Testing the textbook uncertainty estimate for a linear-plus-quadratic potential in three dimensions

(a) A particle in three dimensions has H = −∇² + V with V = r²/2 + r (ħ²/2m = 1). E₀ is its lowest energy with angular momentum ℓ = 3. The kinetic energy here is at least (81/4)/⟨r²⟩. Let C be the minimum over s > 0 of F = 81/(4s²) + V(s). Prove or refute the claim E₀ ≥ C.
(b) As in (a), with V = r² + r.

Bounds, including those on C, are rounded outwards (lower ones down, upper ones up). Gaps and percentages come from the rounded numbers as printed.

(a) Writing ψ = r³Yf(r), with Y a spherical harmonic, makes f a radial function in 9 dimensions, with ∇²f = f″ + 8f′/r and weight r⁸.

Jensen's inequality would settle it if V were convex in r², but r is concave in it. Here F = s²/2 + s + 81/(4s²), and
  s²(F − 263/30) = s⁴/2 + s³ − 263s²/30 + 81/4 = s(s − 7/3)²(s/2 + 10/3) + (61/15)(s − 1225/549)² + 163/59292 ≥ 0
while F(7/3) = 49/18 + 7/3 + 729/196 = 15479/1764 < 8.7750. So C is at most that, and at least 263/30 > 8.7666.

The state f = e^(−a²r²/2) has ⟨rⁿ⁺²⟩/⟨rⁿ⟩ = (n + 9)/(2a²) and ⟨r⟩ = 128/(35√π·a), and kinetic energy 9a²/2. So ⟨H⟩ = 9a²/2 + 9/(4a²) + 128/(35√π·a), which has a minimum near a = 0.918, and a = 9/10 gives E₀ ≤ 729/200 + 25/9 + 256/(63√π) < 8.7154. That is less than C, so the claim is false.

A valid lower bound. For real W(r), integrating ‖f′ + Wf‖² by parts gives H = A†A + U, with A = d/dr + W and U = V + div W − W², where div W = W′ + 8W/r (it is enough to treat f that vanish near r = 0). As A†A ≥ 0, E₀ ≥ inf U, and a number lies under U if the difference can be written with no negative term. With W = br + a, U = (1/2 − b²)r² + (1 − 2ab)r + 9b − a² + 8a/r, and inf U is largest near a = 0.320 and b = 0.707. For W = 7r/10 + 7/20,
  div W = 63/10 + 14/(5r) and W² = 49r²/100 + 49r/100 + 49/400
  U = r²/100 + 51r/100 + 2471/400 + 14/(5r)
  r(U − 431/50) = r³/100 + 51r²/100 − 977r/400 + 14/5 = (r − 9/4)²(r/100 + 839/1600) + (49/1600)(r − 61/28)² ≥ 0
so E₀ ≥ 431/50 = 8.62.

So 8.6200 ≤ E₀ ≤ 8.7154, a gap of 1.1% of the height above the bottom of the well. Numerically (uncertified) E₀ ≈ 8.70873. On the same scale the lower bound misses it by 1.0%, and the upper by 0.077%. C ≈ 8.77290 lies above the numerical E₀ by 0.74% of that scale.

(b) Jensen's inequality would settle it if V were convex in r², but r is concave in it. Here F = s² + s + 81/(4s²), and
  s²(F − 553/50) = s⁴ + s³ − 553s²/50 + 81/4 = (s − 2)²(s² + 5s + 7/2) + (36/25)(s − 25/12)² ≥ 0
while F(2) = 4 + 2 + 81/16 = 177/16 < 11.063. So C is at most that, and at least 553/50 = 11.06.

The state f = e^(−a²r²/2) has ⟨rⁿ⁺²⟩/⟨rⁿ⟩ = (n + 9)/(2a²) and ⟨r⟩ = 128/(35√π·a), and kinetic energy 9a²/2. So ⟨H⟩ = 9a²/2 + 9/(2a²) + 128/(35√π·a), which has a minimum near a = 1.06, and a = 13/12 gives E₀ ≤ 169/32 + 648/169 + 1536/(455√π) < 11.021. That is less than C, so the claim is false.

A valid lower bound. With W = br + a, U = (1 − b²)r² + (1 − 2ab)r + 9b − a² + 8a/r, and inf U is largest near a = 0.235 and b = 1.00. For W = r + 1/4,
  div W = 9 + 2/r and W² = r² + r/2 + 1/16
  U = r/2 + 143/16 + 2/r
  r(U − 175/16) = r²/2 − 2r + 2 = (1/2)(r − 2)² ≥ 0
so E₀ ≥ 175/16 > 10.937.

So 10.937 ≤ E₀ ≤ 11.021, a gap of 0.76% of the height above the bottom of the well. Numerically (uncertified) E₀ ≈ 11.0068. On the same scale the lower bound misses it by 0.63%, and the upper by 0.13%. C ≈ 11.0623 lies above the numerical E₀ by 0.50% of that scale.